Young-diagram inequalities for an SU(3) strip with four sites, one triangle and one pentagon per cell

For each n ∈ ℤ, the sites aₙ, bₙ, cₙ and dₙ have three states (colours), P swaps two sites, and

H = Σₙ [P(aₙ, bₙ) + P(bₙ, dₙ) + P(aₙ, dₙ) + P(cₙ, aₙ₊₁) + P(dₙ, cₙ₊₁) + P(cₙ, cₙ₊₁)].

Bound the ground-state energy per cell, e, in exact rationals.

Bounds and percentage ranges are rounded outwards (lower ends down, upper ends up), but values after ≈ are rounded to the nearest. The gap and percentages come from the printed bounds.

Averaged over n, let x = ⟨P(aₙ, bₙ) + P(bₙ, dₙ)⟩/2, y = ⟨P(aₙ, dₙ)⟩, z = ⟨P(cₙ, aₙ₊₁) + P(dₙ, cₙ₊₁)⟩/2 and u = ⟨P(cₙ, cₙ₊₁)⟩, so that e = 2x + y + 2z + u. A block here is two groups of sites, with one coupling inside each and one between them. The sum P(A) of all swaps in a group equals Σ(column − row) over the boxes of its Young diagram, which has at most three rows and is written by row lengths. The swaps across are P(A; B) = P(A ∪ B) − P(A) − P(B), and α⊗β → γ gives the diagrams of A, B and A ∪ B. A block's lowest level, averaged over its images under the lattice's symmetries, is a linear inequality on the means, and a linear program combines these.

Single bonds give x ≥ −1, y ≥ −1, z ≥ −1 and u ≥ −1, so e ≥ −2 − 1 − 2 − 1 = −6. Such blocks of three gain nothing in x, y, z and u alone.

Blocks of up to four sites:
- 2P(a₁, d₁; b₁) − P(a₁, d₁) is least for [11]⊗[1] → [111], at 2(−3 + 1) − (−1) = −3, tied with [2]⊗[1] → [21], so 4x − y ≥ −3.
- P(c₁, b₂, d₂; a₂) is least for [21]⊗[1] → [211], at −2 − 0 = −2, so x + y + z ≥ −2 (the last optimum had −3).
- P(c₁, d₁, a₃; c₂) is least for [21]⊗[1] → [211], at −2 − 0 = −2, so 2z + u ≥ −2 (was −3).
- P(c₁, d₁, c₃; c₂) is least for [21]⊗[1] → [211], at −2 − 0 = −2, so z + 2u ≥ −2 (was −3).
Then e = (1/5)(4x − y) + (6/5)(x + y + z) + (1/5)(2z + u) + (2/5)(z + 2u) ≥ −3/5 − 12/5 − 2/5 − 4/5 = −21/5 = −4.2. An optimal point is x = −13/15, y = −7/15, z = −2/3, u = −2/3.

Blocks of five sites:
- P(c₁, d₁, a₃, c₃; c₂) is least for [22]⊗[1] → [221], at −2 − 0 = −2, tied with [31]⊗[1] → [311], so z + u ≥ −1 (was −4/3).
Then e = (1/5)(4x − y) + (6/5)(x + y + z) + (3/5)(z + u) + (1/5)(z + 2u) ≥ −3/5 − 12/5 − 3/5 − 2/5 = −4. An optimal point is x = −1, y = −1, z = 0, u = −1. Such blocks of six gain nothing in x, y, z and u alone.

All two-group blocks of up to six among nine consecutive sites (ordered a₁, b₁, c₁, d₁, a₂, …), with 21 unknowns, stay at −4.

From above, take products of antisymmetrized blocks. A swap is −1 inside one, and between blocks its mean is the chance of equal colours. Periods of 1, 2 and 3 cells were searched.
- Single sites, repeated every two cells: give colour 1 to a₁, c₁, b₂, colour 2 to b₁, a₂, c₂ and colour 3 to d₁, d₂. Then x = 0, y = 0, z = 0 and u = 0, so e ≤ 0.
- Pairs, repeated every three cells: antisymmetrize a₁b₁ in colours {1, 2}, c₁c₂ in colours {1, 2}, b₂d₂ in colours {1, 2} and a₃b₃ in colours {1, 2}; give colour 3 to d₁, a₂, c₃, d₃. Then x = (−3×1 + 3×0)/6 = −1/2, y = 0, z = (5×0 + 1/2)/6 = 1/12 and u = (−1 + 2×0)/3 = −1/3, so e ≤ −7/6 ≈ −1.1667.
- Up to three sites, repeated every three cells: antisymmetrize a₁b₁d₁ in a singlet, c₁c₂c₃ in a singlet, a₂b₂d₂ in a singlet and a₃b₃d₃ in a singlet. Then x = −1, y = −1, z = 1/3 and u = (−2×1 + 1/3)/3 = −5/9, so e ≤ −26/9 ≈ −2.8889.

Numerically, weighted clusters of 9 sites certify e ≥ −3.813 (0.3 s for the best cluster tried), and a matrix-product state of bond dimension 32 certifies e ≤ −3.444 (5 s). The gap between the rational bounds −4 and −26/9 is 1.11, about 20% of the best upper bound's depth below the infinite-temperature energy of 2. By the numerical bounds, the rational lower bound's own error is 16 to 51% of that gap.

The matrix-product state has x = −0.934, y = −0.839, z = −0.095 and u = −0.548 (uncertified).

With coupling J on the u bonds, e = 2x + y + 2z + Ju. The inequalities above give:

J | optimal x, y, z, u | e ≥
0 to 4/5 | −4/5, −1/5, −1, 0 | −19/5
4/5 to 4 | −1, −1, 0, −1 | −3 − J